Anticommuting sets for a compass model on an infinite chain of linked triangles

Each site has a spin ½ with Pauli matrices X, Y, Z, and a string is a product of these. H is the sum of h over all shifts of the site numbers by multiples of 3. Enclose the ground-state energy per cell, e₀, for
  (a) h = −X₁X₂ + 3Z₁Z₃ − 2Y₂Y₃ + 3X₃X₄
  (b) h = −X₁X₂ − Z₁Z₃ − 2X₂X₃ − Y₃Y₄

Bounds are rounded outwards (lower ones down, upper ones up). Percentages come from the rounded numbers as printed.

(a) Giving each term its own lowest eigenvalue, e₀ ≥ −9. After averaging the state over shifts, a string and its shifts have the same mean. These terms anticommute:
  X₁X₂ with Z₁Z₃, Y₂Y₃
  Z₁Z₃ with Y₂Y₃, X₃X₄
  Y₂Y₃ with X₃X₄
  X₃X₄ with Z₄Z₆
A sum Σ aP of mutually anticommuting strings squares to Σ a², so it is at least −√(Σ a²). Splitting the terms into such groups,
  3Z₁Z₃ − 2Y₂Y₃ + 3X₃X₄ ≥ −√(9 + 4 + 9) = −√22
  −X₁X₂ ≥ −1
and e₀ ≥ −1 − √22 ≥ −5.6905.

Putting a = ⟨P⟩ gives Σ⟨P⟩² ≤ 1 on any such set. These inequalities can be added with weights, even where the sets overlap. The weighted sets
  1 × {X₁X₂, Z₁Z₃, Y₂Y₃}
  3 × {Z₁Z₃, Y₂Y₃, X₃X₄}
add up to ⟨X₁X₂⟩² + 4⟨Z₁Z₃⟩² + 4⟨Y₂Y₃⟩² + 3⟨X₃X₄⟩² ≤ 4. By Cauchy–Schwarz, with each squared coupling divided by its coefficient in that sum,
  ⟨h⟩² ≤ 4·(1 + 9/4 + 4/4 + 9/3) = 29,
so e₀ ≥ −√29 ≥ −5.3852.

For an upper bound, take the state (unnormalized, with Z = 1 on ↑), repeated every three sites:
  3|↑↑↑⟩ + 3|↑↑↓⟩ − 2|↑↓↑⟩ − 5|↑↓↓⟩ − 5|↓↑↑⟩ − 2|↓↑↓⟩ + 3|↓↓↑⟩ + 3|↓↓↓⟩ on sites 1, 2 and 3, with ⟨X₁⟩ = −42/47, ⟨X₃⟩ = ⟨X₁X₂⟩ = 38/47, ⟨Z₁Z₃⟩ = −21/47, ⟨Y₂Y₃⟩ = 18/47
A term's mean is the product of its parts' means in the blocks. This gives ⟨h⟩ = −38/47 + 3·(−21/47) − 2·(18/47) + 3·(38/47)·(−42/47) ≤ −5.0823.

Hence −5.3852 ≤ e₀ ≤ −5.0823, a gap of 6.0% of the trial energy's depth below the spectrum's mean (at 0). A ring of 12 sites gives −5.133 (uncertified).

(b) Term by term, e₀ ≥ −5. These terms anticommute:
  X₁X₂ with Z₁Z₃
  Z₁Z₃ with X₂X₃, Y₃Y₄
  X₂X₃ with Y₃Y₄
  Y₃Y₄ with X₄X₅, Z₄Z₆
Grouping the terms,
  −2X₂X₃ − Z₁Z₃ − Y₃Y₄ ≥ −√(4 + 1 + 1) = −√6
  −X₁X₂ ≥ −1
and e₀ ≥ −1 − √6 ≥ −3.4495.

The weighted sets
  2 × {Z₁Z₃, X₂X₃, Y₃Y₄}
  1 × {Y₃Y₄, X₄X₅, Z₄Z₆}
add up to ⟨X₁X₂⟩² + 3⟨Z₁Z₃⟩² + 2⟨X₂X₃⟩² + 3⟨Y₃Y₄⟩² ≤ 3. By Cauchy–Schwarz,
  ⟨h⟩² ≤ 3·(1 + 1/3 + 4/2 + 1/3) = 11,
so e₀ ≥ −√11 ≥ −3.3167.

For an upper bound, start from the uniform mixture with X₁X₂ = X₂X₃ = 1, repeated every three sites. With c = cos θ and s = sin θ, U = exp(iθG/2) has U†PU = cP + i·sPG if P anticommutes with G. Apply U, with all its repeats, in turn for
  G = Z₁X₂Y₃, c₁ = 24/25, s₁ = 7/25
  G = X₂Z₃Y₄, c₂ = 24/25, s₂ = −7/25
Only products of the fixed strings have nonzero means in the starting state, so ⟨X₁X₂⟩ = ⟨X₂X₃⟩ = c₁c₂ = 576/625, ⟨Z₁Z₃⟩ = s₁c₂ = 168/625, ⟨Y₃Y₄⟩ = −c₁s₂ = 168/625. This gives ⟨h⟩ = −576/625 − 168/625 − 2·(576/625) − 168/625 = −3.3024.

Hence −3.3167 ≤ e₀ ≤ −3.3024, a gap of 0.43% of the trial energy's depth below the spectrum's mean (at 0). A ring of 12 sites gives −3.310.